Borromean windows of AABC and its parts, in Morse wells

Particles move in the three-dimensional continuum at zero total momentum, with H = Σkᵢpᵢ² + gΣxᵢⱼ v(rᵢⱼ), p = −i∇ and v(r) = 2 exp(−2r) − exp(−r). Here k = ħ²/2m is 1/3 for A, 1/2 for B and 1 for C, and x is 0.8 for AA, 1 for AB, 1.6 for AC and 0.9 for BC. Like particles are bosons. For AAB, AAC, ABC and AABC, numbered as written, bound the critical g above which H has negative spectrum. Which can be bound while none of their parts is?

Bounds are rounded outwards (lower ones down, upper ones up), which can only narrow a proved window. The table's ratios come from the printed bounds, and are also rounded outwards.

Counting nodes at zero energy shows that p² + gv first binds at g₀ ∈ [2.3818, 2.3819]. So a pair binds at g₀(kᵢ + kⱼ)/x, which is in [1.984, 1.985] for AA, [1.984, 1.985] for AB, [1.984, 1.985] for AC and [3.969, 3.970] for BC.
If the kinetic energy T is at least Σaᵢⱼpᵢⱼ², with each pᵢⱼ conjugate to rᵢⱼ, then H ≥ 0 for g ≤ g₀ min(a/x). The naive shares (kᵢ + kⱼ)/(number of bodies − 1) drop each pair's overall motion, and Hall and Post's (kᵢ + kⱼ)(mᵢ + mⱼ)/Σm do not. Better still, take a simplex with squared edges Dᵢⱼ, put (Dⱼₗ − Dᵢₗ)/2Dᵢⱼ of each spectator's pₗ into pᵢⱼ, match T whenever pᵢ = −pⱼ and the rest vanish, and tune D until a is nearly proportional to x. Shares and their equations are exact rationals, used unrounded, and decimals of a/x are rounded down. In the other direction, a trial state has negative energy above g = ⟨T⟩/⟨−Σxv⟩.

AAB. For AA and AB, the naive a/x = (5/12, 5/12) gives 0.992, and Hall and Post's (5/8, 25/48) gives 1.240. Edges D₁₂ = 17 and D₁₃ = 19 give p₁₂ = (p₁ − p₂)/2 and p₁₃ = (p₁ − p₃)/2 + (1/19)p₂. Matching needs
a₁₂ + 0.4003 a₁₃ ≈ 0.6667
(1/4) a₁₂ + 1.3054 a₁₃ ≈ 0.8333
so T ≈ 0.4453 p₁₂² + 0.5531 (p₁₃² + p₂₃²). Now a/x ≥ (0.5565, 0.5530), and nothing binds up to 1.317.

AAC. For AA and AC, the naive a/x = (5/12, 5/12) gives 0.992, and Hall and Post's (5/7, 10/21) gives 1.134. Edges D₁₂ = 8 and D₁₃ = 11 give p₁₂ = (p₁ − p₂)/2 and p₁₃ = (p₁ − p₃)/2 + (3/22)p₂. Matching needs
a₁₂ + (32/121) a₁₃ = 2/3
(1/4) a₁₂ + (170/121) a₁₃ = 4/3
so T = (106/243) p₁₂² + (847/972) (p₁₃² + p₂₃²). Now a/x ≥ (0.5452, 0.5446), and nothing binds up to 1.297.

ABC. For AB, AC and BC, the naive a/x = (5/12, 5/12, 5/6) gives 0.992, and Hall and Post's (25/36, 5/9, 5/6) gives 1.323. Edges D₁₂ = 25, D₁₃ = 32 and D₂₃ = 41 give p₁₂ = (p₁ − p₂)/2 + (9/50)p₃, p₁₃ = (p₁ − p₃)/2 + (1/4)p₂ and p₂₃ = (p₂ − p₃)/2 + (7/82)p₁. Matching needs
a₁₂ + (1/16) a₁₃ + 0.1719 a₂₃ ≈ 0.8333
0.1024 a₁₂ + a₁₃ + 0.3427 a₂₃ ≈ 1.333
0.4624 a₁₂ + (9/16) a₁₃ + a₂₃ = 1.5
so T ≈ 0.6646 p₁₂² + 1.061 p₁₃² + 0.5958 p₂₃². Now a/x ≥ (0.6645, 0.6632, 0.6620), and nothing binds up to 1.576.

AABC. For AA, AB, AC and BC, the naive a/x = (5/18, 5/18, 5/18, 5/9) gives 0.661, and Hall and Post's (5/9, 0.4629, 10/27, 5/9) gives 0.882. Edges D₁₂ = 44, D₁₃ = 54, D₁₄ = 67 and D₃₄ = 82 give p₁₂ = (p₁ − p₂)/2, p₁₃ = (p₁ − p₃)/2 + (5/54)p₂ + (5/36)p₄, p₁₄ = (p₁ − p₄)/2 + (23/134)p₂ + (14/67)p₃ and p₃₄ = (p₃ − p₄)/2 + (13/164)(p₁ + p₂). Matching needs
a₁₂ + 0.3320 a₁₃ + 0.2156 a₁₄ ≈ 0.6667
(1/4) a₁₂ + 1.3512 a₁₃ + 0.0861 a₁₄ + 0.1770 a₃₄ ≈ 0.8333
(1/4) a₁₂ + 0.1325 a₁₃ + 1.4511 a₁₄ + 0.3356 a₃₄ ≈ 1.333
0.8164 a₁₃ + 1.0052 a₁₄ + a₃₄ ≈ 1.5
so T ≈ 0.3616 p₁₂² + 0.4505 (p₁₃² + p₂₃²) + 0.7212 (p₁₄² + p₂₄²) + 0.4072 p₃₄². Now a/x ≥ (0.4519, 0.4505, 0.4507, 0.4524), and nothing binds up to 1.073.

Sums of correlated Gaussians (their number and time in brackets) give upper bounds. The last column is the critical g relative to the g at which one of the cluster's pairs first binds, so it is at most 1.
cluster | critical g ≥ | ≤, small basis | ≤, large basis | ratio
AAB | 1.317 | 1.589 (8, 0.1 s) | 1.575 (32, 1.4 s) | [0.663, 0.794]
AAC | 1.297 | 1.563 (8, 0.1 s) | 1.551 (32, 1.7 s) | [0.653, 0.782]
ABC | 1.576 | 1.880 (8, 0.1 s) | 1.846 (32, 0.8 s) | [0.793, 0.931]
AABC | 1.073 | 1.366 (10, 0.4 s) | 1.352 (48, 8.6 s) | [0.540, 0.682]
AAB is bound with no bound part for 1.575 < g ≤ 1.984. AAC is bound with no bound part for 1.551 < g ≤ 1.984. ABC is bound with no bound part for 1.846 < g ≤ 1.984. AABC has negative spectrum before any pair does, but AAC is only excluded up to 1.297, so which of them binds first is undecided.